Bounds on the strength of the ¹A₁ → ¹B₁ line of AsO⁺

AsO⁺ has a bond of 1.57 Å, with z pointing from As to O. Ĥ is the Coulomb Hamiltonian of 10 electrons (30 more are frozen) in 8 orbitals: 8σ² 9σ² 10σ² 4π⁴ of Hartree–Fock (RHF) in cc-pVTZ, and the 3 virtual combinations closest to the STO-3G space. Its rounded integrals define a finite-basis problem, not the continuum one. Energies are in mEh, with totals counted from E(RHF) = −2308.790 Eh. The Fock levels are 8σ −1612 (76% on O), 9σ −1027 (59% on As), 10σ −810 (51% on As), 4π −795 (75% on O), 5π −222 (76% on As) and 11σ 115 (67% on As). Percentages are uncertified weights of orbitals on atoms and, below, of vectors in excitations i → a of the RHF determinant (only the largest are listed). The active orbitals are then relaxed to minimize the mean energy of the two states below (CASSCF), and keep their names.

ψ₀ is the lowest of 328 ¹A₁ states and ψ₁ the lowest of 288 ¹B₁ states (in C₂v), ω above it. In the full point group, either may be one component of a degenerate level. Bound T = |⟨ψ₁|Σx|ψ₀⟩|, with the sum over electrons, in bohr, and this component's oscillator strength f = ⅔ωT² (ω in Eh), given sharp floors under the next level of each symmetry. The trial pairs φ₀, φ₁ start from the determinant with RHF's occupations and its best combination of single excitations (rank 0/1), and are improved by the Ritz method in their Krylov spaces. Bounds are rounded outwards. Widths are taken from the printed bounds; other table entries, intermediate steps and diagnostics use unrounded values.

As an exception, the bounds on f come from the printed ones on T and ω. The sines s₀ and s₁ and the margin e are rounded up, and the percentage after “at least” down.

ψ₁ is 85% 10σ → 5π and 4.6% 9σ → 5π. The second levels, rounded down and proved by untimed Cholesky factorizations, are β = 111 for ¹A₁ (87% 4π → 5π) and 269 for ¹B₁ (49% 10σ 4π → 5π²). Filling the highest eigenvalues of x in these orbitals, 1.22, 0.66, 0, 0 and 0, with 10 electrons gives ‖Σx‖ ≤ 3.8.

A trial state with mean energy E and spread σ is within an angle tan θ ≤ σ/(β − E) of its target; call the resulting sines s₀ and s₁. Let t = |⟨φ₁|Σx|φ₀⟩|, and let Δ_j = √(‖Σx φ_j‖² − t²) be the size of whatever else the operator makes of φ_j. Splitting each ψ along and across its φ, Cauchy–Schwarz puts T within e = s₁Δ₀ + s₀Δ₁ + s₀s₁‖Σx‖ of t cos θ₀ cos θ₁.

At Krylov 8, tan θ₀ ≤ 24.04/(111 + 137.54) and tan θ₁ ≤ 16.78/(269 − 79.57), so s₀ = 0.0963 and s₁ = 0.0883. There t = 0.2975, Δ₀ = 1.36 (81% 9σ → 5π and 4.1% 10σ → 5π) and Δ₁ = 1.16 (40% 9σ 10σ → 5π² and 35% 10σ² → 5π²). So e = 0.0883×1.36 + 0.0963×1.16 + 0.0963×0.0883×3.8 ≈ 0.265, and T lies between 0.9915×0.2975 − e and 0.2975 + e, in [0.03, 0.57]. Temple's corrections σ²/(β − E) are 2.33 and 1.49, which put ω in [215.6, 219.5] about E₁ − E₀ = 217.10.
trial pair | dimensions | ms | t | Δ₀ | Δ₁ | s₀ | s₁ | T | ω | f
rank 0/1 | 1/4 | 0.6 | 0.3733 | 1.49 | 1.21 | 0.979 | 0.992 | [0, 6.8] | [−3191, 2488] | ≤ 77
Krylov 2 | 2/2 | 2 | 0.3333 | 1.43 | 1.17 | 0.730 | 0.826 | [0, 4.7] | [−127, 466] | ≤ 6.9
Krylov 4 | 4/4 | 3 | 0.3125 | 1.38 | 1.15 | 0.316 | 0.373 | [0, 1.7] | [186, 244] | [0, 0.48]
Krylov 6 | 6/6 | 4 | 0.3040 | 1.36 | 1.16 | 0.160 | 0.176 | [0, 0.84] | [210, 224] | [0, 0.11]
Krylov 8 | 8/8 | 5 | 0.2975 | 1.36 | 1.16 | 0.0963 | 0.0883 | [0.03, 0.57] | [215.6, 219.5] | [0, 0.048]
Krylov 12 | 12/12 | 7 | 0.2878 | 1.36 | 1.16 | 0.0249 | 0.0226 | [0.22, 0.35] | [217.19, 217.45] | [0.007, 0.018]
Krylov 16 | 16/16 | 9 | 0.2817 | 1.36 | 1.17 | 0.00301 | 0.00497 | [0.271, 0.293] | [217.290, 217.298] | [0.0106, 0.0125]
Krylov 24 | 24/24 | 12 | 0.2800 | 1.36 | 1.17 | 2.83×10⁻⁵ | 8.05×10⁻⁵ | [0.27984, 0.28014] | [217.294, 217.295] | [0.011344, 0.011369]

At Krylov 24, 77% of e comes from the upper state's angle alone; the upper state is 190 below its β, and the lower one 249. T's interval, of first order in the errors, is 0.11% of its middle wide, while ω's, of second order, is 0.00046%. This space has no diffuse or outer correlating orbitals, so the real line can lie far from the model's. The starting pair gives f = 0.0185, at least 62% too high.

Varying As–O, with new orbitals, Krylov 24 gives (omitting any geometry where the exact T or ω is too small, or ψ₁ is far from the starting φ₁):
As–O | upper state | s₀ | s₁ | T | ω
1.40 Å | 83% 10σ → 5π | 1.04×10⁻⁵ | 4.79×10⁻⁵ | [0.38489, 0.38506] | [249.216, 249.217]
1.57 Å | 85% 10σ → 5π | 2.83×10⁻⁵ | 8.05×10⁻⁵ | [0.27984, 0.28014] | [217.294, 217.295]
1.80 Å | 82% 10σ → 5π | 0.000253 | 0.000476 | [0.1626, 0.1646] | [175.027, 175.028]
2.10 Å | 45% 10σ → 5π and 20% 4π 10σ → 5π² | 0.0138 | 0.00273 | [0.028, 0.070] | [118.940, 118.960]

So T falls at each step from 1.40 Å to 2.10 Å. The energy ω falls at each step from 1.40 Å to 2.10 Å.